Twisting He₂H₆⁹⁺

In shape I: Nucleus 1 (charge 2) is at (0,0,0.8); nucleus 2 (charge 2) is at (0,0,−0.8); nuclei 3–5 (charge 1) are at height z = 1.44, 0.96 from the z axis, at azimuths 0°, 120° and 240°; nuclei 6–8 (charge 1) are at height z = −1.44, 0.96 from the z axis, at azimuths 0°, 120° and 240°. They are held fixed. The last azimuths are increased by 20° in II, 40° in III and 60° in IV. An electron in ℝ³ has H = −½Δ − Σ Zᵢ/rᵢ in atomic units, Zᵢ being the 8 charges and rᵢ its distances to them. How do I, II, III and IV rank by the ground energy E, and by E + U with the nuclear repulsion U?

Bounds are rounded outwards (lower ones down, upper ones up). Differences come from the printed bounds.

First, each one's point group, its repulsion, and the upper bound from an atomic orbital exp(−Zᵢrᵢ) on the best site:
I (D₃h): U = 12/√1.3312 + 4/1.6 + 6/√2.7648 + 12/√5.9392 + 3/2.88 + 6/√11.0592 is in [24.278945, 24.278946]. Site 1 feels the potential 3/1.15 + 2/1.6 + 3/2.44 ≈ 5.09, and gives E ≤ −6.98.
II (D₃): U = 12/√1.3312 + 4/1.6 + 6/√2.7648 + 12/√5.9392 + 3/2.899234 + 3/3.233832 + 3/3.398466 is in [24.278258, 24.278259]. Site 1 is as in I.
III (D₃): U = 12/√1.3312 + 4/1.6 + 6/√2.7648 + 12/√5.9392 + 3/2.953917 + 3/3.133294 + 3/3.445235 is in [24.276886, 24.276887]. Site 1 is as in I.
IV (D₃d): U = 12/√1.3312 + 4/1.6 + 6/√2.7648 + 12/√5.9392 + 6/√9.216 + 3/√11.9808 is in [24.276201, 24.276202]. Site 1 is as in I.

By Lieb's monotonicity theorem, E can't fall if none of the 28 distances shrinks. No matching of equal nuclei does that for any two of I, II, III and IV.

Write E = −k²/2. Relative to −½Δ + k²/2, each k/rᵢ has the eigenvalue 1/n on the nth shell of Sturmians (hydrogen orbitals with exponent k) about its site. Raising these to 1/(N+1) past shell N can only strengthen the attraction, and dropping them only weaken it, so finite matrices enclose E (Birman–Schwinger). The table has these enclosures, and how many of the 6 pairs they order.
N | I | II | III | IV | by E | by E+U | time
2 | [−11.0, −4.2] | [−11.0, −4.2] | [−11.0, −4.2] | [−11.0, −4.2] | 0 | 0 | 40 ms
4 | [−7.79, −6.23] | [−7.79, −6.23] | [−7.79, −6.23] | [−7.79, −6.23] | 0 | 0 | 40 ms
6 | [−7.37, −6.95] | [−7.37, −6.95] | [−7.37, −6.95] | [−7.37, −6.95] | 0 | 0 | 70 ms
8 | [−7.29, −7.15] | [−7.29, −7.15] | [−7.29, −7.15] | [−7.29, −7.15] | 0 | 0 | 0.1 s
12 | [−7.258, −7.219] | [−7.258, −7.219] | [−7.258, −7.219] | [−7.258, −7.219] | 0 | 0 | 1.2 s

N = 12 leaves open I/II, I/III, I/IV, II/III, II/IV, III/IV in E, and I/II, I/III, I/IV, II/III, II/IV, III/IV in E + U. The ground state is invariant under its point group, and the same shells give a floor ρ under the second invariant level. So an invariant Gaussian trial function with variance σ² has Temple's E ≥ ⟨H⟩ − σ²/(ρ − ⟨H⟩).
I: 136 functions (11 s) give E ≤ ⟨H⟩ ≤ −7.2431829 and σ² ≤ 0.000173; with ρ = −4.71, E(I) ≥ −7.2431829 − 0.000173/2.5331829 ≥ −7.243252.
II: 170 functions (12 s) give E ≤ ⟨H⟩ ≤ −7.2431682 and σ² ≤ 0.000173; with ρ = −4.71, E(II) ≥ −7.2431682 − 0.000173/2.5331682 ≥ −7.243237.
III: 170 functions (12 s) give E ≤ ⟨H⟩ ≤ −7.2431387 and σ² ≤ 0.000173; with ρ = −4.71, E(III) ≥ −7.2431387 − 0.000173/2.5331387 ≥ −7.243207.
IV: 136 functions (11 s) give E ≤ ⟨H⟩ ≤ −7.2431240 and σ² ≤ 0.000173; with ρ = −4.71, E(IV) ≥ −7.2431240 − 0.000173/2.533124 ≥ −7.243193.

With the best bounds above, the differences in E are II − I in [−0.00006, 0.00009], III − II in [−0.00004, 0.00010] and IV − III in [−0.00006, 0.00009]. It leaves I against II, I against III, I against IV, II against III, II against IV and III against IV undecided. The differences in E + U are III − IV in [0.00060, 0.00075], II − III in [0.00127, 0.00142] and I − II in [0.00060, 0.00075]. So IV < III < II < I.